Delsarte–Yudin and Cohn–Woo three-point bounds for 13 particles on the sphere S³ with the logarithmic repulsion −ln r

N = 13 classical particles lie on the unit sphere in ℝ⁴, and r is the chord between two. The energy E sums −ln r over all 78 pairs, and E₀ is its minimum.

Bounds are rounded outwards (lower ones down, upper ones up). The percentages that pairs and triples leave or close come from the printed bounds.

With t = x·y = 1 − r²/2, a pair has f(t) = −½ ln(2 − 2t). The zonal polynomials of S³ are P₁ = t, P₂ = (4t² − 1)/3, P₃ = 2t³ − t, P₄ = (16t⁴ − 12t² + 1)/5, … By the addition theorem, each structure factor S_k = 1 + (2/13) Σ_pairs P_k(t) is a sum of squares. For h = Σ c_k P_k,
E = 84.5 c₀ − 6.5 h(1) + Σ_pairs (f − h) + 6.5 Σ_(k≥1) c_k S_k,
so E₀ ≥ 84.5 c₀ − 6.5 h(1) if h ≤ f and c₁, c₂, … ≥ 0.

Where should h touch f? The uniform moments are ⟨t^j⟩ = 0, 1/4, 0, 1/8, … If S₁ to S_m vanished, a particle's 12 partners would have Σ t^j = 13⟨t^j⟩ − 1 = −1, 9/4, −1, 5/8, … up to j = m. Rule m, the Gauss or Radau quadrature for these sums, puts w partners at each root t of a polynomial. As f's derivatives are nonnegative, its Hermite interpolant there is an h ≤ f. Each has c_k ≥ 0, and proves E₀ ≥ 6.5 Σ w f. The last column is the rule's own 1 + Σ w P_(m+1)(t), which no real configuration can make negative. All entries are calculated from the unrounded t and w.
m | polynomial | t (w) | f(t) | lower bound | S_(m+1)
1 | 12t + 1 | −1/12 (12) | −0.3866 | −30.16 | −2.9
2 | (t + 1)(44t − 5) | −1 (2.12), 0.114 (9.88) | −0.6931, −0.2863 | −27.942 | −2.2
3 | 32t² + 12t − 5 | −5/8 (4.57), 1/4 (7.43) | −0.5893, −0.2027 | −27.3006 | 0.33
At m = 4 the rule needs w = −0.59 at t = −1. Rule 3 has S₅ = 3.0, S₆ = 1.2, S₇ = −0.43, S₈ = 1.1, S₉ = 1.2. Imposing S_k ≥ 0 up to k = 16 gives −27.2826.

For an explicit h of degree 3, round the nodes to −0.6, −0.6, 0.2, 0.2 (doubled where h is tangent). Calculated unrounded and shown to 6 decimals, f's divided differences are
order 0: −0.581575, −0.581575, −0.235002, −0.235002
order 1: 0.3125, 0.433217, 0.625
order 2: 0.150896, 0.239729
order 3: 0.111041
h = −0.581575 + 0.3125(t + 0.6) + 0.150896(t + 0.6)² + 0.111041(t + 0.6)²(t − 0.2)
= −0.347748 + 0.5069t + 0.261937t² + 0.111041t³
= −0.282263 + 0.562421 P₁ + 0.196453 P₂ + 0.05552 P₃.
Here f − h = (t + 0.6)²(t − 0.2)² f⁽⁴⁾(ξ)/24 ≥ 0, h(1) = 0.53213 and E₀ ≥ −27.311.

Could real particles follow rule 3? Call its shells A, B. The polynomials ℓ_a = Σ ℓ_ak P_k that are 1 on shell a and 0 on the others are 0.2857 − 1.1429 P₁, 0.7143 + 1.1429 P₁. Sums of their products would be uniform averages, so a pair in shell c, at t, would carry 13 Σ ℓ_ak ℓ_bk P_k(t)/n_k − ℓ_a(1)δ_bc − ℓ_b(1)δ_ac triangles with the other sides a and b, where n_k = 1, 4 counts harmonics. The table uses the unrounded t and ℓ.
ab on c | Gram determinant | count
AA on A | −0.66 | 0.122
AB on A | 0.352 | 3.449
BB on A | 0.406 | 3.98
AA on B | 0.352 | 2.122
AB on B | 0.406 | 2.449
BB on B | 0.844 | 3.98
The count is positive, although a negative determinant forbids the triangle, for AA on A. About one particle, each of its B partners would see others at azimuthal cosines −0.733 (×2.449), 0.2 (×3.98), so (from the unrounded values) their structure factors on S² would start 0, 0, 0.17, 1, 3.22, 0.11, −0.25, first negative at k = 7.

For three distinct particles x, y, z let u = x·y, v = x·z, p = y·z − uv and q = (1 − u²)(1 − v²). The zonal polynomials of the azimuths about x become Q₀ = 1, Q₁ = p, Q₂ = (3p² − q)/2, Q₃ = (5p³ − 3pq)/2, Q₄ = (35p⁴ − 30p²q + 3q²)/8, Q₅ = (63p⁵ − 70p³q + 15pq²)/8, … Averaged over triples, M_k[i, j] = 11⟨u^i v^j Q_k⟩ + ⟨u^(i+j) (1 − u²)^k⟩ is positive semidefinite, by the same addition theorem, and the Gram determinant requires q ≥ p². A semidefinite program adds this up to total degree D, and interval arithmetic verifies its bound.
D | moments | nearest shells t (w) with w > 0.06, uncertified | lower bound | seconds
6 | 22 | −0.67 (3.5), −0.37 (1.4), 0.26 (7.1) | no gain | 0.5
8 | 40 | −0.67 (3.5), −0.38 (1.4), 0.26 (7.1) | −27.2823 | 0.7
10 | 66 | −0.7 (2.3), −0.54 (2.1), −0.14 (0.6), 0.26 (6.5), 0.35 (0.4) | −27.2755 | 0.7
12 | 101 | −0.73 (1.9), −0.57 (2.1), −0.36 (0.8), 0.14 (1.5), 0.28 (5.7) | −27.2684 | 1.6
14 | 146 | …, −0.65 (2.4), −0.43 (1.4), 0.04 (0.7), 0.26 (5.2), 0.32 (1.3) | −27.2675 | 17
16 | 203 | …, −0.47 (1.4), −0.22 (0.3), 0.1 (1), 0.28 (6), 0.35 (0.2) | −27.2666 | 50

The best of 1000 numerical descents has, numerically, the same distances around every particle. Its pairs lie at t = −0.663 (×26), 0.068 (×26), 0.344 (×26), where f = −0.6008, −0.3111, −0.1355 (at the unrounded t). Its verified energy gives −27.2666 ≤ E₀ ≤ −27.2342. Random positions average −19.500, so the correlation energy (the amount that the upper bound saves) is 7.734. Pairs alone leave 0.63% of the correlation energy. Triples close 0% of that at D = 6, 0.6% at D = 8, 14.7% at D = 10, 29.3% at D = 12, 31.2% at D = 14 and 33.1% at D = 16, leaving 0.42%.

At D = 12 the gain over pairs (uncertified) falls to 90% without M₀, 38% without M₁, 14% without M₂, 84% without M₃, 64% without M₄ and 86% without M₅. It stays above 95% without q ≥ p². These tests don't cover the other constraints. At D = 16, S₁ to S₇ are 0, 0, 0.0081, 0.52, 2.7, 1.2, 0.090 in the relaxed optimum (where 0 means under 10⁻⁴) and 0, 0, 0, 0.65, 2.7, 0.70, 0.25 in the trial. On the trial, the certificate's slack comes from penalized triangles (38%), M₄ (25%), M₅ (13%), M₂ (7%), M₆ (7%), M₀ (7%) and smaller terms (3%). No pair's slack can exceed the gap, so interval bounds on it show that a ground state has every r ≥ 0.29.